An exciton in a square quantum well

An electron and a hole with m_h/m_e = 1 lie between hard walls at z = 0 and 0.25. With p their relative momentum in the plane and r their distance, H = ½p² − 0.25∂²/∂z_e² − 0.25∂²/∂z_h² − 1/r, in effective atomic units. In the continuum, enclose E, the second level with L_z = 0 that is even about the midplane, measured from 8π².

Bounds are rounded outwards (lower ones down, upper ones up), with the costs Δ rounded down, and θ and the lowest K up. Percentages come from the printed bounds, and the one after “at most” is rounded up.

With ρ the distance in the plane, 1/r ≤ 1/ρ gives the two-dimensional level n = 3/2, E ≥ −2/9.

Subband n is sin(nπz/0.25). The next six pairs of electron and hole subbands of even parity, (2, 2), (1, 3), (3, 1), (3, 3), (2, 4) and (4, 2), cost 3, 4, 4, 8, 9 and 9 times 8π² more than the lowest, or at least Δ = 236, 315, 315, 631, 710 and 710. Hydrogen's ground state gives ⟨1/r⟩ ≤ √(2⟨K⟩) for the whole kinetic energy K. The ratio of that bound to K's excess over the threshold falls as K grows. So in the higher subbands it is greatest at their lowest K, about 316, where it's √632/236 ≤ θ = 0.11. So 0.89Δ is left after the attraction. Let V(ρ) be the elements of 1/r from the lowest subband, with V₁ the diagonal one. Keeping that subband alone, the planar well of depth V₁ bounds E from above. Completing a square with each higher subband's remaining cost gives the deeper well W = V₁ + ΣV²/(0.89Δ), which bounds it from below. The table shows three of the V. Its W sums five, unrounded, and charges the rest of the variance to the sixth Δ.
ρ | 1/ρ | V₁ | V to (2, 2) | V to (1, 3) | V to (3, 1) | variance of 1/r | W | 1/ρ + 0.001
0.01 | 100 | 32.1 | 13 | −6.7 | −6.7 | 650 | 33.8 | 100
0.02 | 50.0 | 24.1 | 7.9 | −4.2 | −4.2 | 180 | 24.7 | 50.0
0.05 | 20.0 | 14.5 | 2.9 | −1.6 | −1.6 | 17 | 14.6 | 20.0
0.1 | 10.0 | 8.75 | 0.92 | −0.52 | −0.52 | 1.5 | 8.75 | 10.0
0.2 | 5.00 | 4.78 | 0.19 | −0.11 | −0.11 | 0.062 | 4.79 | 5.00
0.5 | 2.00 | 1.98 | 0.015 | −0.0090 | −0.0090 | 4.1e-4 | 1.98 | 2.00
1 | 1.00 | 0.998 | 0.0020 | −0.0012 | −0.0012 | 6.9e-6 | 0.998 | 1.00
2 | 0.500 | 0.500 | 2.5e-4 | −1.5e-4 | −1.5e-4 | 1.1e-7 | 0.500 | 0.501
4 | 0.250 | 0.250 | 3.2e-5 | −1.9e-5 | −1.9e-5 | 1.7e-9 | 0.250 | 0.251
10 | 0.100 | 0.100 | 2.0e-6 | −1.2e-6 | −1.2e-6 | 7.1e-12 | 0.100 | 0.101
The last column is proved to exceed W, so E ≥ −0.001 − 1²/(2·1.5²) ≥ −0.224, which gains nothing. The mean squared separation along z is 0.0625·(1/6 − 1/π²) ≈ 0.00408, so far out V₁ ≈ 1/ρ − 0.00204/ρ³.

Fine staircases put V₁'s level between −0.203460 and −0.203277, so E ≤ −0.203277. All the V² add up to the variance of 1/r in the lowest subband, so W's sum can stop after a few terms, with the remainder charged to the next Δ:
terms | next Δ | lower | gap/binding | seconds
0 | 236 | −0.203897 | 0.31% | 0.7
1 | 315 | −0.203818 | 0.27% | 0.7
2 | 315 | −0.203818 | 0.27% | 0.6
3 | 631 | −0.203725 | 0.22% | 0.6
5 | 710 | −0.203717 | 0.22% | 0.6
So one subband misses at most 0.22% of the binding energy, which is taken at the upper bound. The staircases' own error is 42% of the last gap.

The one-subband state has ⟨ρ⟩ ≈ 3.81 and ⟨V₁⟩ ≈ 0.393, and ⟨V²⟩/Δ is 0.025/236 ≈ 1.1e-4 for (2, 2), 0.0072/315 ≈ 2.3e-5 for (1, 3), 0.0072/315 ≈ 2.3e-5 for (3, 1), 0.010/631 ≈ 1.6e-5 for (3, 3) and 0.0025/710 ≈ 3.5e-6 for (2, 4) (uncertified).

Scaling the width, with each E measured from its own subband:
width | θ | lower | upper | gap/binding
0.075 | 0.032 | −0.214987 | −0.214852 | 0.063%
0.15 | 0.064 | −0.209526 | −0.209286 | 0.11%
0.2 | 0.085 | −0.206456 | −0.206125 | 0.16%
0.25 | 0.11 | −0.203717 | −0.203277 | 0.22%
0.3 | 0.13 | −0.201242 | −0.200677 | 0.28%